The vertical singlet–triplet gap of 2-hydroxyfuran, by partitioning

2-Hydroxyfuran, C₄H₄O₂, is the planar ring O–C(OH)–CH–CH–CH, numbered 1 to 5 in that order, with O6 on C2. The ring atoms lie on a circle in the yz plane, with z pointing from its centre to O1 and numbers increasing from +z towards +y, and outside bonds are radial (120° angles within substituents, O–H turned towards the next ring atom). It has O1–C2 = 1.32, C2–C3 = 1.39, C3–C4 = 1.43, C4–C5 = 1.37, C5–O1 = 1.36, C2–O6 = 1.33, O–H = 0.97 and C–H = 1.09 Å. Ĥ is the Coulomb Hamiltonian of 8 π electrons (36 more are frozen) in 6 orbitals: π₁² π₂² π₃² π₄² of Hartree–Fock (RHF) in cc-pVDZ, and the 2 virtual π combinations closest to the STO-3G space. Its rounded integrals define a finite-basis problem, not the continuum one. Energies are in mEh, with totals counted from E(RHF) = −303.493 Eh. The Fock levels are π₁ −668 (45% on O1), π₂ −565 (68% on O6), π₃ −390 (39% on C4), π₄ −289 (35% on C5), π₅ 266 (34% on C2) and π₆ 358 (35% on C4). Percentages are uncertified weights of orbitals on atoms and, below, of vectors in excitations i → a of the RHF determinant (only the largest are listed). The active orbitals are then relaxed to minimize the mean energy of the two states below (CASSCF), and keep their names.

Bound G = E(triplet) − E(singlet) between the lowest states of each spin in these orbitals (labels in Cs), from growing sets of perturbatively selected configurations. Bounds are rounded outwards. Widths are taken from the printed bounds; other table entries, intermediate steps and diagnostics use unrounded values.

As an exception, the bounds on G come from the printed bounds on the two energies. The Ritz bound U is rounded up.

Each set starts from the heaviest configuration in its spin's lowest state, as found by an untimed diagonalization. The kept configurations give a Ritz bound U, with residual r. Replacing Ĥ's block among the others by anything smaller gives a lower bound, as a small Schur complement. Two choices are a flat floor q, and a scaled diagonal U + κ(D − U), with D each configuration's mean energy. The best q and κ are found from that whole block, and proved by Cholesky factorizations. For small r, the scaled bound is usually about U − e₂/κ, where e₂ = Σr²/(D − U) is the second-order correction.

The singlet (105 ¹A′ states) starts from RHF's occupations. Its largest second-order terms are 11.8 (π₃ π₄ → π₅ π₆), 10.4 (π₄² → π₅²) and 7.29 (π₄² → π₆²). With a residual norm of 192.77 and q = 214, the flat bound is 108.09 − √(105.91² + 192.77²) ≈ −111.9.
kept | ms | U | ‖r‖ | q | flat bound | e₂ | κ | scaled bound | state that limits κ
1 | 5 | 2.2 | 193 | 214 | −111.9 | 48.4 | 0.40 | −89.7 | 24% π₃ → π₅
4 | 4 | −22.6 | 149 | 257 | −90.1 | 24.1 | 0.57 | −63.3 | 25% π₃ → π₅
7 | 4 | −35.1 | 112 | 261 | −74.1 | 11.5 | 0.62 | −53.6 | 35% π₄ → π₅
15 | 3 | −42.2 | 78.7 | 326 | −59.8 | 5.50 | 0.64 | −51.2 | 17% π₃ → π₅
28 | 4 | −46.5 | 47.0 | 372 | −52.5 | 1.53 | 0.69 | −48.9 | 17% π₁ → π₆
47 | 4 | −47.85 | 21.3 | 392 | −48.97 | 0.276 | 0.72 | −48.25 | 20% π₂² π₄ → π₅² π₆
With 28 kept, the scaled bound is 0.76 under the uncertified −48.136, and the flat one 4.4. Plain U − e₂ is no bound: with 1 kept it gives −46.2, above that −48.136.

The triplet (105 ³A′ states) starts from π₄ → π₅. Left outside is a state that is 47% π₄ → π₆, too low for a useful κ. With a residual norm of 158.73 and q = 162, the flat bound is 161.76 − √(0.24² + 158.73²) ≈ 3.0.
kept | ms | U | ‖r‖ | q | flat bound | e₂ | κ | scaled bound | state that limits κ
1 | 1 | 161.6 | 159 | 162 | 3.0 | – | – | – | 47% π₄ → π₆
3 | 4 | 143.4 | 152 | 163 | −0.7 | 36.9 | 0.12 | 26.0 | 47% π₄ → π₆
7 | 4 | 121.6 | 102 | 220 | 48.3 | 16.3 | 0.46 | 86.9 | 68% π₄ → π₆
15 | 4 | 111.7 | 82.1 | 485 | 93.0 | 7.33 | 0.66 | 99.8 | 30% π₂ π₄ → π₅ π₆
28 | 4 | 106.2 | 50.6 | 485 | 98.9 | 2.22 | 0.67 | 102.7 | 32% π₂² → π₅ π₆
47 | 5 | 105.0 | 39.0 | 735 | 102.2 | 1.18 | 0.71 | 103.1 | 22% π₂² → π₅ π₆
With 28 kept, the scaled bound is 1.0 under the uncertified 103.725, and the flat one 4.8. Plain U − e₂ is no bound: with 3 kept it gives 106.5, above that 103.725. Ignoring the signs outside the kept 28, as Gershgorin's discs do, would cut κ from 0.67 to 0.02.

Row by row, with the better lower bound, G lies in [0.8, 251.3], [48.6, 206.7], [122.0, 175.2], [142.0, 162.9], [149.2, 155.1] and [150.95, 153.25]. The last is [4.107, 4.171] eV, with a width of 1.5% of the uncertified |G| = 151.9 mEh. In this space the singlet is lower, as row 1 is the first to show.